The order of the low levels of two electrons on charges 2 and 1/2 at R = 3 bohr

Two electrons move in the continuum around fixed point charges: X(1) and X(2) are a distance R apart, where R = 3. In atomic units Ĥ = h₁ + h₂ + 1/r₁₂, with h = −∇²/2 − 2/r_X(1) − (1/2)/r_X(2). Energies omit the Coulomb energy among the centres, 1/3 ≈ 0.333. The point group is C∞v, of whose rotations about the z axis only multiples of 45° are used to sort the states. Levels are numbered 1¹Σ⁺, 2¹Σ⁺, … in each sector. How much of their order can be proved?

Bounds are rounded outwards (lower ones down, upper ones up). Gaps come from the printed numbers.

The states of h below −0.158 are counted by the eigenvalues above 1 of its Birman–Schwinger kernel. Expanding that in 1300 Sturmians, with a bound on the rest, shows that eigenvalue number 31 is at most 0.93, so there are only 30: 10×σ + 6×π + 3×δ + φ. Gaussian orbitals |i⟩ approximate those, and 6×σ + 3×π + δ more allow for correlation. Bounds on their residuals prove h ≥ Σ eᵢ|i⟩⟨i| − 0.158(1 − P), where P projects on all 44. These are the main ones used below, with their radius about the centre of charge, their mean inverse distance from each kind of centre (which shows where they sit) and their e:

orbital | √⟨r²⟩ | ⟨1/r_X(1)⟩ | ⟨1/r_X(2)⟩ | e
1σ | 1.04 | 2.00 | 0.34 | −2.1676
2σ | 2.48 | 0.49 | 0.65 | −0.7736
1π | 2.63 | 0.52 | 0.30 | −0.6461
3σ | 3.25 | 0.52 | 0.22 | −0.6087

Without repulsion a configuration has its bare energy, the sum of its e. A state with an electron outside P is only known to lie above −2.1676 − 0.158 = −2.3256, a ceiling on every bound from these orbitals. Bazley's projection restores part of the repulsion: by Cauchy–Schwarz, 1/r₁₂ is at least the operator that is (Q r₁₂ Q)⁻¹ on a set Q of configurations and 0 elsewhere, so that replacement lowers every level. Here Q holds all 1936 products, and the true Ĥ in the same space gives upper bounds (13 s). Each gap is relative to the level's distance below the one-electron ion at −2.167.

level | leading configuration (uncertified) | its bare energy | lower | upper | gap
1¹Σ⁺ | (1σ)² 92% | −2.1676 − 2.1676 = −4.3352 | −3.287 | −3.235 | 4.9%
1³Σ⁺ | 1σ 2σ 89% | −2.1676 − 0.7736 = −2.9412 | −2.571 | −2.567 | 1.0%
2¹Σ⁺ | 1σ 2σ 80% | −2.1676 − 0.7736 = −2.9412 | −2.540 | −2.533 | 1.9%
1³Π | 1σ 1π 77% | −2.1676 − 0.6461 = −2.8137 | −2.423 | −2.420 | 1.2%
2³Σ⁺ | 1σ 3σ 78% | −2.1676 − 0.6087 = −2.7763 | −2.419 | −2.416 | 1.2%
1¹Π | 1σ 1π 66% | −2.1676 − 0.6461 = −2.8137 | −2.408 | −2.404 | 1.7%
3¹Σ⁺ | 1σ 3σ 62% | −2.1676 − 0.6087 = −2.7763 | −2.396 | −2.390 | 2.7%

The same calculation puts every other level at −2.326 or above, so exactly 3·1 + 1·2 + 2·3 + 1·6 = 17 states lie lower, counting each level's spin and spatial degeneracy. The proved order is 1¹Σ⁺ < 1³Σ⁺ < 2¹Σ⁺ < 1³Π < 2³Σ⁺ < 1¹Π < 3¹Σ⁺. Repulsion puts 2³Σ⁺ below 1¹Π, although 1σ 3σ starts 0.0374 above 1σ 1π.

Separate Temple–Lehmann bounds with correlated Gaussians narrow 1¹Σ⁺ to [−3.23965594, −3.23964858], 1³Σ⁺ to [−2.5684399, −2.5683943], 2¹Σ⁺ to [−2.53461, −2.53445] and 1³Π to [−2.420596, −2.420435].

Where one configuration makes up at least half of both a triplet and a singlet of the same symmetry, the best of these enclosures test Hund's rule. The means are those of the pure configuration in each spin:

configuration | levels | ⟨r₁₂⟩ | ⟨1/r₁₂⟩ | singlet − triplet | lower level
1σ 2σ | 1³Σ⁺, 2¹Σ⁺ | 2.81, 2.71 | 0.419, 0.490 | [0.0337843, 0.0339899] | triplet
1σ 1π | 1³Π, 1¹Π | 2.60, 2.45 | 0.464, 0.538 | [0.012435, 0.016596] | triplet
1σ 3σ | 2³Σ⁺, 3¹Σ⁺ | 2.88, 2.81 | 0.414, 0.500 | [0.020, 0.029] | triplet